Onsager's bound for 45 line charges in a round harmonic trap

45 classical line charges (or point vortices) move in a plane: 12 of kind A (charge q = 1, stiffness s = 1), 8 of kind B (charge q = 2, stiffness s = 3) and 25 of kind C (charge q = 2, stiffness s = 6). A pair at distance r has the energy −qq′ ln r, and the trap gives each particle qsρ²/2, where ρ is its distance from the centre. A charge 4 of the same sign is fixed at the centre. Enclose the lowest energy E₀.

Bounds are rounded outwards (lower ones down, upper ones up). Percentage gaps come from the printed bounds.

Onsager's idea is to smear each charge over a disc of radius a. By Newton's theorem that can only lower the repulsions, and it adds the self-energy q²(1/8 − ½ ln a). The result is a charged fluid, whose energy is convex in its density, so it can't lie below the fluid's equilibrium.

The fluid. A layer that encloses the charge y balances at ρ² = y/s, and adds (y/2)(1 − ln(y/s)) per unit charge, whose integral is y²(3/8 − ¼ ln(y/s)). Stiffer kinds lie inside, with empty gaps between them.
kind | y | ρ | energy
C | 4 to 54 | 0.816 to 3 | −515.90
B | 54 to 70 | 4.243 to 4.83 | −1007.53
A | 70 to 82 | 8.367 to 9.055 | −1519.29
The total is −3042.72.

Smearing also raises a particle's trap energy by (1/4)qsa². The two costs are least at a² = q/s, when the disc has the fluid's density, and then total q²(3/8 − ½ ln a). The table uses the unrounded a.
kind | a | cost each | cost in all
A | 1 | 0.375 | 4.50
B | 0.8165 | 1.90547 | 15.24
C | 0.5774 | 2.59861 | 64.97
Subtracting 84.71 gives E₀ ≥ −3127.5.

The best of 300 numerical descents gives −3127.5 ≤ E₀ ≤ −3116.1. Its particles lie at these ρ:
kind | fluid | crystal | 2a | median distance to the nearest particle of any kind
A | 8.37–9.06 | 12 at 8.68–8.69 | 2.00 | 4.28
B | 4.24–4.83 | 8 at 4.51 | 1.63 | 2.07
C | 0.82–3.00 | 9 at 1.41–1.42, 16 at 2.41–2.55 | 1.15 | 0.96

Overlapping discs account for 1.6% of the gap (uncertified, from unrounded values): 36 CC pairs within 1.15, the closest at 0.96. The rest is the smeared crystal's energy above the fluid's. Relative to Σq² = 144, the gap is 7.9%. Other shapes, each at its best size, do no better:
smearing | lower bound | gap
hollow rings | −3134.4 | 13%
Gaussian clouds | −3130.3 | 9.9%
discs of one radius, 0.632 | −3129.7 | 9.4%